Is there a gap in a chain that penalizes one entangled pair state?

Each site of an infinite chain has the states |0⟩, |1⟩, |2⟩, and H = Σhᵢ, where hᵢ acts on 2 consecutive sites as P₁ + P₂, with orthogonal projectors on
P₁: |00⟩ + 3|11⟩ + |22⟩
P₂: the span of |01⟩, |02⟩
Bound Δ, the infimum of the positive spectrum over all finite defects and domain walls between zero-energy states.

Lower bounds on the levels εₘ are rounded down.

Up to period 3, the repeating pattern on which no term acts is 12.

On 3 sites, h₁+h₂ splits the strings on which it acts into connected classes:
000 011 022 110 220: [[2,3,1,3,1], [3,20,3,0,0], [1,3,12,0,0], [3,0,0,9,3], [1,0,0,3,1]]/11, characteristic polynomial x(x − 1)²(121x² − 242x + 10), eigenvalues 0, (11 − √111)/11, 1 (×2), (11 + √111)/11
001 100 111 122 221: [[12,0,3,0,1], [0,1,3,1,0], [3,3,18,3,3], [0,1,3,1,0], [1,0,3,0,1]]/11, characteristic polynomial x²(x − 1)(121x² − 242x + 29), eigenvalues 0 (×2), (11 − 2√23)/11, 1, (11 + 2√23)/11
002 112 200 211 222: [[12,3,0,0,1], [3,9,0,0,3], [0,0,1,3,1], [0,0,3,9,3], [1,3,1,3,2]]/11, characteristic polynomial x²(x − 1)(121x² − 242x + 109), eigenvalues 0 (×2), (11 − 2√3)/11, 1, (11 + 2√3)/11
010 (and 7 more with this spectrum): 1

Lower bounds. Let εₘ be the least nonzero level of m consecutive terms with open ends. Terms more than 1 apart commute, so their products are ≥ 0, and ‖h‖ ≤ 1. Squaring the block and adding its translates, as Knabe did, then gives Δ ≥ (mεₘ − 1)/(m − 1), which no length below makes positive. A semidefinite program also looks for a γ for which H² − γH splits into positive m-term pieces and positive distant products, so Δ ≥ γ.
m | largest matrix | εₘ ≥ | in the class of | unknowns in the program | γ | seconds
2 | 5 | 0.0422 | 000 | 3 | fails (≈ −0.76) | 0.02
3 | 15 | 0.0268 | 0010 | 30 | fails (≈ −0.11) | 0.04
4 | 29 | 0.0261 | 00210 | 239 | fails (≈ −0.00075) | 0.1
5 | 87 | 0.0211 | 001210 | – | not run | 0.07
6 | 181 | 0.0207 | 0021210 | – | not run | 0.3

Upper bounds. H maps a finite defect in such patterns only to other shapes and positions of it, and any positive level among these is at least Δ (z is the Bloch phase per step, tried at ±1). A search of hundreds of defects for low levels gave these examples:
- …1212 0 1212… cannot move. On it H = 1.
- …1212 2 2121…, …2121 1 1212…, …2121 00 2121… and …1212 00 1212… form a closed class, which travels in steps of 2. On it 11H = [[2,3+3z⁻¹,1,1], [3+3z,18,3,3z], [1,3,12,0], [1,3z⁻¹,0,12]]. Its rank is 3 at z = 1, with null vector (3, −1, 0, 0), but 4 at z = −1. So a band rises continuously from zero, as about 0.15 times the squared change in wave number.

Hence Δ = 0, and no block of any length could give a positive bound.